Is there a gap in a qubit chain with the move 001 ↔ 100?

Each site of an infinite chain has the states |0⟩, |1⟩, and H = Σhᵢ, where hᵢ acts on 3 consecutive sites as P₁ + 2P₂, with orthogonal projectors on
P₁: 3|001⟩ + |100⟩
P₂: |110⟩
Bound Δ, the infimum of the positive spectrum over all finite defects and domain walls between zero-energy states.

All bounds are rounded outwards (lower ones down, upper ones up). The percentage width comes from the printed bounds, as does the percentage after “at least”, which is rounded down.

The moves conserve the count N(1). Up to period 3, the repeating patterns on which no term acts are 0, 1 and 01.

Upper bounds. H maps a finite defect in such patterns only to other shapes and positions of it, and any positive level among these is at least Δ (z is the Bloch phase per step, tried at ±1). A search of hundreds of defects for low levels gave these examples:
- …111 00 111… only hops, in steps of 1. On it 10H = 30 + 3z + 3z⁻¹. At z = −1 this is 12/5.
- …000 1 000… only hops, in steps of 2. On it 10H = 10 + 3z + 3z⁻¹. At z = −1 this is 2/5.

On 4 sites, h₁+h₂ splits the strings on which it acts into connected classes:
0001 0100 (and 1 more with this spectrum): [[9,3], [3,1]]/10, eigenvalues 0, 1
0011 1001 1100: [[9,3,0], [3,10,3], [0,3,21]]/10, characteristic polynomial (5x − 6)(20x² − 56x + 27), eigenvalues (14 − √61)/10, 6/5, (14 + √61)/10
0110 (and 2 more with this spectrum): 2

On 5 sites, h₁+h₂+h₃ has these classes:
00001 00100 10000 (and 1 more with this spectrum): [[9,3,0], [3,10,3], [0,3,1]]/10, eigenvalues 0, 7/10, 13/10
00010 01000: [[9,3], [3,1]]/10, eigenvalues 0, 1
00011 01001 01100: [[9,3,0], [3,10,3], [0,3,21]]/10, characteristic polynomial (5x − 6)(20x² − 56x + 27), eigenvalues (14 − √61)/10, 6/5, (14 + √61)/10
00110 10010 11000: [[29,3,0], [3,10,3], [0,3,21]]/10, characteristic polynomial 100x³ − 600x² + 1091x − 564, eigenvalues 0.882, 2.17, 2.95
00111 10011 11001 11100: [[9,3,0,0], [3,10,3,0], [0,3,30,3], [0,0,3,21]]/10, characteristic polynomial 50x⁴ − 350x³ + 831x² − 783x + 243, eigenvalues 0.629, 1.22, 2.02, 3.13
01101 (and 6 more with this spectrum): 2

A short certificate, checked exactly, is M = 0.48{h₁,h₂} + 0.52{h₂,h₃} + {h₁,h₃} + ΣᵢΣ_P aᵢ(P) g(P) Pᵢ ≥ 0, where h = Σg(P) P:
projector | g | a₁, a₂, a₃ | g − Σa
P₁ | 1 | 0.3, 0.11, 0.31 | 0.28
P₂ | 2 | 0.9, 0.65, 0.17 | 0.28
The anticommutators have total weight 1 at each distance up to 2, as in H², and farther terms commute and have products ≥ 0. So the translates of M add up to at most H² − 0.28H, and Δ ≥ 0.28. On each class of connected states on which a term acts, M is
00001 00100 10000 (and 1 more with this spectrum): [[279,363,90], [363,481,120], [90,120,30]]/1000, eigenvalues 0, 0.00347, 0.787
00010 01000: [[99,33], [33,11]]/1000, eigenvalues 0, 11/100
00011 01001 01100: [[495,867,234], [867,1918,2103], [234,2103,7695]]/5000, eigenvalues 0.00113, 0.338, 1.68
00110 10010 11000: [[21050,4098,216], [4098,1077,1677], [216,1677,10015]]/5000, eigenvalues 0.00230, 2.05, 4.38
00111 10011 11001 11100: [[1350,1098,216,0], [1098,1077,2379,234], [216,2379,29878,5103], [0,234,5103,7695]]/5000, eigenvalues 0.00221, 0.442, 1.32, 6.24
01101 (and 1 more with this spectrum): 13/10
01110 (and 2 more with this spectrum): 17/50
11010 (and 1 more with this spectrum): 9/5

Lower bounds. Let εₘ be the least nonzero level of m consecutive terms with open ends. Terms more than 2 apart commute, so their products are ≥ 0, and ‖h‖ ≤ 2. Squaring the block and adding its translates, as Knabe did, then gives Δ ≥ (mεₘ − 2² × 2)/(m − 2), which no length below makes positive. More flexibly, a semidefinite program makes Σᵢⱼhᵢhⱼ/(m − |i − j|) − γΣhᵢ/m + Y⊗1 − 1⊗Y ≥ 0 on the block, where Y acts on the excited states of m − 1 terms, within each class of strings that they connect. Over all translates Y cancels and only distant products are missing, so H² ≥ γH and Δ ≥ γ.
m | largest matrix | εₘ ≥ | in the class of | unknowns in Y | γ | seconds
3 | 4 | 0.6189 | 00011 | 11 | 0.399999 | 0.04
4 | 6 | 0.5339 | 001011 | – | not run | 0.01
5 | 10 | 0.5339 | 0001011 | – | not run | 0.02
6 | 15 | 0.4906 | 00101011 | – | not run | 0.03
7 | 21 | 0.4906 | 000101011 | – | not run | 0.05
8 | 35 | 0.4655 | 0010101011 | – | not run | 0.08
9 | 56 | 0.4655 | 00010101011 | – | not run | 0.2

What mattered at m = 3. Each version of that inequality is limited by a worst block state (uncertified), whose products at distance 0, 1, … add up to about the best γ, in units of its energy. With Y = 0 it has 50, ≈0, 50% of its energy on successive terms (averaged over degenerate states), whereas Y forces equal shares.
version | % of its energy in the leading parts of h | products by distance | γ
Y = 0 | P₁: 100 | 1.0000, ≈0, −0.9000 | 0.0999
full | P₁: 100 | 1.000, ≈0, −0.600 | 0.399999

So 0.399999 ≤ Δ ≤ 2/5, a width of under 0.001% of the upper bound. The level ε₉ exceeds Δ by at least 16%.